Barta and Temple with polynomials for a Coulomb-plus-linear potential in a ball

(a) A particle in the unit ball, with ψ = 0 on the boundary, has H = −∇² + V with V = 2/r + 4r (ħ²/2m = 1). E₀ is its lowest energy. Enclose E₀.
(b) As in (a), with V = 2/r + 8r.

Bounds are rounded outwards (lower ones down, upper ones up), the second level without V is rounded down, and energy variances are rounded up. Gaps and percentages come from the rounded numbers as printed.

(a) The ground state has no node, so work among radial states. Here ∇²ψ = ψ″ + 2ψ′/r, with weight r².

If ψ > 0 inside, Barta's inequality gives E₀ ≥ inf U, where U = Hψ/ψ.

For ψ = (1 − r)(1 + 2r/7) = 1 − 5r/7 − 2r²/7, Hψ = 24/(7r) + 2/7 + 24r/7 − 20r²/7 − 8r³/7, and
  r(1 − r)(7 + 2r)(U − 14) = 24 − 96r + 94r² + 8r³ − 8r⁴ = (r − 1/2)²[(1 − r)(8 + 8r) + 88] ≥ 0
so E₀ ≥ 14.

For ψ = (1 − r)(1 + 2r − 5r²/3) = 1 + r − 11r²/3 + 5r³/3, Hψ = 24 − 70r/3 + 22r²/3 − 44r³/3 + 20r⁴/3, and
  (3 + 6r − 5r²)(U − 193/12) = 95/4 − 189r/2 + 1253r²/12 − 20r³ = (r − 1/2)²(112/5 − 20r) + (3721/60)(r − 33/61)² ≥ 0
so E₀ ≥ 193/12 > 16.0833.

Without V the second level of this sector is 4π² > 39. As
  r(V − 28/5) = 2 − 28r/5 + 4r² = 4(r − 7/10)² + 1/25 ≥ 0
H's second level is E₁ ≥ 39 + 28/5 > 44 = ρ. If E₁ ≥ ρ, then (H − E₀)(H − ρ) ≥ 0, so a state of mean energy η < ρ and variance σ² gives Temple's bounds η − σ²/(ρ − η) ≤ E₀ ≤ η.

For ψ = 1 + 3r/2 − 9r²/2 + 2r³, (H − 17)ψ = −1/r + 13 − 109r/2 + 173r²/2 − 52r³ + 8r⁴. Averaging over the normalized measure, ⟨rⁿ⟩ = 3/(n + 3). Then
  ‖ψ‖² = ⟨1 + 3r − 27r²/4 − 19r³/2 + 105r⁴/4 − 18r⁵ + 4r⁶⟩ = 1 + 9/4 − 81/20 − 19/4 + 45/4 − 27/4 + 4/3 = 17/60
  (ψ, (H − 17)ψ) = ⟨−1/r + 23/2 − 61r/2 − 223r²/4 + 349r³ − 2273r⁴/4 + 419r⁵ − 140r⁶ + 16r⁷⟩ = −3/2 + 23/2 − 183/8 − 669/20 + 349/2 − 6819/28 + 1257/8 − 140/3 + 24/5 = −43/420
  ‖(H − 17)ψ‖² = ⟨1/r² − 26/r + 278 − 1590r + 21293r²/4 − 21593r³/2 + 53433r⁴/4 − 9868r⁵ + 4088r⁶ − 832r⁷ + 64r⁸⟩ = 3 − 39 + 278 − 2385/2 + 63879/20 − 21593/4 + 160299/28 − 7401/2 + 4088/3 − 1248/5 + 192/11 = 857/4620
so η = 17 + (−43/420)/(17/60) = 1980/119 and σ² = (857/4620)/(17/60) − (43/119)² < 0.525. Thus E₀ ≥ 1980/119 − 0.525/(44 − 1980/119) > 16.6194.

So 16.6194 ≤ E₀ ≤ 16.6387, a gap of 0.19% of the kinetic energy (9.97). Numerically (uncertified) E₀ ≈ 16.63552. On the same scale the lower bounds 14.0000, 16.0833 and 16.6194 miss it by 26%, 5.5% and 0.16%, and the upper by 0.032%.

(b) For ψ = (1 − r)(1 + r/2) = 1 − r/2 − r²/2, Hψ = 3/r + 2 + 7r − 4r² − 4r³, and
  r(1 − r)(2 + r)(U − 31/2) = 6 − 27r + 59r²/2 + 15r³/2 − 8r⁴ = (r − 1/2)²[8r(1 − r) + (15 − 17r/2)] + 16(r − 3/8)² + r/8 ≥ 0
so E₀ ≥ 31/2 = 15.5.

For ψ = (1 − r)(1 + 2r − 5r²/3) = 1 + r − 11r²/3 + 5r³/3, Hψ = 24 − 58r/3 + 34r²/3 − 88r³/3 + 40r⁴/3, and
  (3 + 6r − 5r²)(U − 539/30) = 181/10 − 469r/5 + 827r²/6 − 40r³ = (r − 5/12)²(417/4 − 40r) + 1/960 + 7r/360 + r²/4 ≥ 0
so E₀ ≥ 539/30 > 17.9666.

As
  r(V − 8) = 2 − 8r + 8r² = 8(r − 1/2)² ≥ 0
H's second level is E₁ ≥ 39 + 8 = 47 = ρ.

For ψ = 1 + r − 11r²/3 + 5r³/3, (H − 19)ψ = 5 − 115r/3 + 81r² − 61r³ + 40r⁴/3. Averaging over the normalized measure, ⟨rⁿ⟩ = 3/(n + 3). Then
  ‖ψ‖² = ⟨1 + 2r − 19r²/3 − 4r³ + 151r⁴/9 − 110r⁵/9 + 25r⁶/9⟩ = 1 + 3/2 − 19/5 − 2 + 151/21 − 55/12 + 25/27 = 881/3780
  (ψ, (H − 19)ψ) = ⟨5 − 100r/3 + 73r²/3 + 1520r³/9 − 3677r⁴/9 + 372r⁵ − 1355r⁶/9 + 200r⁷/9⟩ = 5 − 25 + 73/5 + 760/9 − 3677/21 + 279/2 − 1355/27 + 20/3 = −131/1890
  ‖(H − 19)ψ‖² = ⟨25 − 1150r/3 + 20515r²/9 − 6820r³ + 11371r⁴ − 98138r⁵/9 + 5881r⁶ − 4880r⁷/3 + 1600r⁸/9⟩ = 25 − 575/2 + 4103/3 − 3410 + 34113/7 − 49069/12 + 5881/3 − 488 + 1600/33 = 173/924
so η = 19 + (−131/1890)/(881/3780) = 16477/881 and σ² = (173/924)/(881/3780) − (262/881)² < 0.715. Thus E₀ ≥ 16477/881 − 0.715/(47 − 16477/881) > 18.6773.

So 18.6773 ≤ E₀ ≤ 18.7027, a gap of 0.26% of the kinetic energy (9.92). Numerically (uncertified) E₀ ≈ 18.69015. On the same scale the lower bounds 15.5000, 17.9666 and 18.6773 miss it by 32%, 7.3% and 0.13%, and the upper by 0.13%.